Two electrons in an oblate quantum dot

Two electrons in a trap with frequencies 1, 1 and 2 have the relative Hamiltonian H = p² + ¼[x² + y² + 4z²] + λ/r on ℝ³, in oscillator units, with λ = 9. E₁ ≤ E₂ ≤ … are its singlet levels that are odd in z, with angular momentum 3 about that axis.

Bounds, including ρ, are rounded outwards (lower ones down, upper ones up). Gaps come from the printed numbers.

At λ = 0, the levels 2(i + ½) + (j + 1), with i odd and j = 3, 5, …, begin with 7 at (1, 3), 9 at (1, 5), 11 at (1, 7), 11 at (3, 3), 13 at (1, 9), 13 at (3, 5) and 15 at (1, 11). The tangent 9/r ≥ 13.5/3.48 − 4.5r²/3.48³ takes 0.4271 off each squared trap frequency, leaving modes 1.8902 and 0.7569. So E₁ ≥ 9.742 from 3.8793 + 1.5 × 1.8902 + 4 × 0.7569 and E₂ ≥ 11.256 from 3.8793 + 1.5 × 1.8902 + 6 × 0.7569.

Trial functions are rᵏ Y(l, m = 3) exp(−0.35r²), with θ the angle from the z axis and |l| ≤ k ≤ D. H sends rᵏ to [l(l + 1) − k(k + 1)]rᵏ⁻² + λrᵏ⁻¹ + (1.4k + 2.1)rᵏ + (−0.24 + 0.75 cos²θ)rᵏ⁺², and between l = 4, 6 and 8, cos²θ has diagonal 3/11, 13/33, 25/57 and couplings √(48/1573) and √(88/1989).

Levels rise with λ, and if Eₙ₊₁ ≥ ρ, a state with mean η < ρ and variance σ² proves Eₙ ≥ η − σ²/(ρ − η). So start from E₇ ≥ 15, and raise λ while the Ritz value of E₆ (D = 28) stays under that.
λ | Ritz values just below η | η − σ²/(ρ − η) | from here on
6.5 | 11.02, 12.89, 13.01, 14.77 | 14.9047 − (3.8×10⁻⁷)/(15 − 14.9047) | E₆ ≥ 14.904
6.75 | 9.24, 11.10, 12.96, 13.08 | 14.8410 − (2.8×10⁻⁷)/(14.904 − 14.8410) | E₅ ≥ 14.84
9 | 9.93, 11.76, 13.59 | 13.7421 − (8.0×10⁻⁹)/(14.84 − 13.7421) | E₄ ≥ 13.742

At λ = 9, take ρ = 13.742. On the lowest three Ritz vectors, each negative eigenvalue μ of H − ρ against (H − ρ)² gives one of Lehmann's lower bounds ρ + 1/μ, from E₃ down. E₁'s gap is relative to its Coulomb shift 2.93.
D | functions | E₃ | E₂ | E₁ | σ² for E₁ | gap | time
6 | 4 | [10.33, 14.72] | [8.25, 13.05] | ≤ 10.126 | 0.73 | – | 8 ms
8 | 9 | [11.30, 13.94] | [9.89, 12.11] | ≤ 9.964 | 0.19 | – | 8 ms
12 | 25 | [11.79, 13.66] | [10.22, 11.78] | [9.9263, 9.9324] | 0.0041 | 0.21% | 20 ms
16 | 49 | [13.42, 13.60] | [11.7617, 11.7628] | [9.9319770, 9.9319858] | 3.2×10⁻⁵ | 0.00030% | 30 ms
24 | 121 | [13.593411, 13.593433] | [11.762652060, 11.762652100] | [9.931983911, 9.931983912] | 5.2×10⁻¹⁰ | 3.4×10⁻⁸% | 80 ms
For E₁ alone, ρ = 11.256 would have served too. E₁'s trial state has weights 0.7924, 0.1809, 0.0240, 0.0024, 0.0002 in l = 4, 6, 8, 10, 12, and under 0.0001 in each other l.